Building the Kantorovich potential of four atoms on 8 sites of a triangular lattice

A finite lattice model has four atoms, at most one per site. Along two unit vectors at 60°, the sites are A (0,0), B (1,0), C (0,1), D (1,1), E (2,1), F (0,2), G (1,2), H (0,3):

  A B
   C D E
    F G
     H

The soft-core pair energy 200/(1 + r⁶/27) is rounded to w = 193, 100, 59, 15, 7 at squared distances r² = 1, 3, 4, 7, 9. The mean occupations are ρ = A 0.25, B 0.25, C 0.75, D 0.4, E 0.2, F 0.9, G 0.9, H 0.35. A plan is a mixture of configurations (lists of occupied sites) with these means, and V is the least mean repulsion of any plan. No quantum state with these occupations has less.

The pair energies are
    B   C   D   E   F   G   H
A 193 193 100  15  59  15   7
B     193 193 100 100  59  15
C         193  59 193 100  59
D             193 193 193 100
E                 100 193  59
F                     193 193
G                         193

Given any potential u on the sites, call a configuration's repulsion minus its sum of u its net energy. If c is the lowest of the 70 net energies, averaging gives V ≥ c + Σ u_i ρ_i. Start from the Hartree potential Σ_{j≠i} w_ij ρ_j, rounded: u = A 305, B 439, C 470, D 639, E 435, F 523, G 451, H 449. The lowest is ADEH, with c = 474 − 305 − 639 − 435 − 449 = −1354, so V ≥ −1354 + 1914.85 = 560.85.

If every lowest configuration has at most k atoms in a set S, but ρ(S) > k, raising u on S by δ gains δ(ρ(S) − k), until a fuller configuration ties. Each step scans many sets for an S with a large gain. It lists the configurations that are lowest, then one that ties with them soonest and its present net energy.
1. S = FG has ρ = 1.8 but gets none from ADEH. AEFH has 1 there, at 433 − 305 − 435 − 523 − 449 = −1279, so δ = 75. Now u = (305, 439, 470, 639, 435, 598, 526, 449), c = −1354, V ≥ 695.85.
2. S = CFG has ρ = 2.55 but gets at most 1 from ADEH, AEFH, BEFH. ADFG has 2 there, at 753 − 305 − 639 − 598 − 526 = −1315, so δ = 39. Now u = (305, 439, 509, 639, 435, 637, 565, 449), c = −1393, V ≥ 756.3.
3. S = CFG has ρ = 2.55 but gets at most 2 from ADFG, AEFH, BEFH. BCFG has 3 there, at 838 − 439 − 509 − 637 − 565 = −1312, so δ = 81. Now u = (305, 439, 590, 639, 435, 718, 646, 449), c = −1555, V ≥ 800.85.
4. S = CDH has ρ = 1.5 but gets 1 from ADFG, BCFG. CEFH has 2 there, at 663 − 590 − 435 − 718 − 449 = −1529, so δ = 26. Now u = (305, 439, 616, 665, 435, 718, 646, 475), c = −1581, V ≥ 813.85.
5. S = FGH has ρ = 2.15 but gets 2 from ADFG, BCFG, CEFH. BFGH has 3 there, at 753 − 439 − 718 − 646 − 475 = −1525, so δ = 56. Now u = (305, 439, 616, 665, 435, 774, 702, 531), c = −1693, V ≥ 822.25.
6. S = ABCDEGH has ρ = 3.1 but gets 3 from ADFG, BCFG, BFGH, CEFH. CDGH has 4 there, at 838 − 616 − 665 − 702 − 531 = −1676, so δ = 17. Now u = (322, 456, 633, 682, 452, 774, 719, 548), c = −1744, V ≥ 823.95.
7. S = EG has ρ = 1.1 but gets 1 from ADFG, BCFG, BFGH, CDGH, CEFH. CEFG has 2 there, at 838 − 633 − 452 − 774 − 719 = −1740, so δ = 4. Now u = (322, 456, 633, 682, 456, 774, 723, 548), c = −1748, V ≥ 824.35.
8. S = ACFGH has ρ = 3.15 but gets 3 from ADFG, BCFG, BFGH, CDGH, CEFG, CEFH. CFGH has 4 there, at 931 − 633 − 774 − 723 − 548 = −1747, so δ = 1. Now u = (323, 456, 634, 682, 456, 775, 724, 549), c = −1751, V ≥ 824.5.
9. S = CDF has ρ = 2.05 but gets at most 2 from ADFG, BCFG, BFGH, CDGH, CEFG, CEFH, CFGH. CDFG has 3 there, at 1065 − 634 − 682 − 775 − 724 = −1750, so δ = 1. Now u = (323, 456, 635, 683, 456, 776, 724, 549), c = −1753, V ≥ 824.55.

The lowest configurations can now be mixed into ρ, and such a plan attains the bound:
probability | configuration | repulsion | sum of u
0.25 | ADFG | 100 + 59 + 15 + 193 + 193 + 193 = 753 | 2506
0.25 | BCFG | 193 + 100 + 59 + 193 + 100 + 193 = 838 | 2591
0.15 | CFGH | 193 + 100 + 59 + 193 + 193 + 193 = 931 | 2684
0.1 | CDGH | 193 + 100 + 59 + 193 + 100 + 193 = 838 | 2591
0.1 | CEFG | 59 + 193 + 100 + 100 + 193 + 193 = 838 | 2591
0.1 | CEFH | 59 + 193 + 59 + 100 + 59 + 193 = 663 | 2416
0.05 | CDFG | 193 + 193 + 100 + 193 + 193 + 193 = 1065 | 2818
Hence V = 0.25·753 + 0.25·838 + 0.15·931 + 0.1·838 + 0.1·838 + 0.1·663 + 0.05·1065 = 824.55, which is 132.49 below the mean field, Σ_{i<j} w_ij ρ_i ρ_j = 957.04. Relative to that 132.49, the gap was 199% initially, 52% after step 2, 1.7% after step 5, 0.15% after step 7 and 0.038% after step 8.

Other starting points would have given:
trial potential | u, rounded | lowest | V ≥ | gap
zero | 0, 0, 0, 0, 0, 0, 0, 0 | ABEH | 389 | 329%
the Fermi–Amaldi potential, 3/4 of Σ_{j≠i} w_ij ρ_j | 229, 329, 352, 479, 326, 392, 338, 337 | ADEH | 538.25 | 216%
the potential of ρ less the one unit of charge nearest the site (its own first) | 160, 294, 422, 523, 280, 504, 431, 324 | CDEH | 764.1 | 46%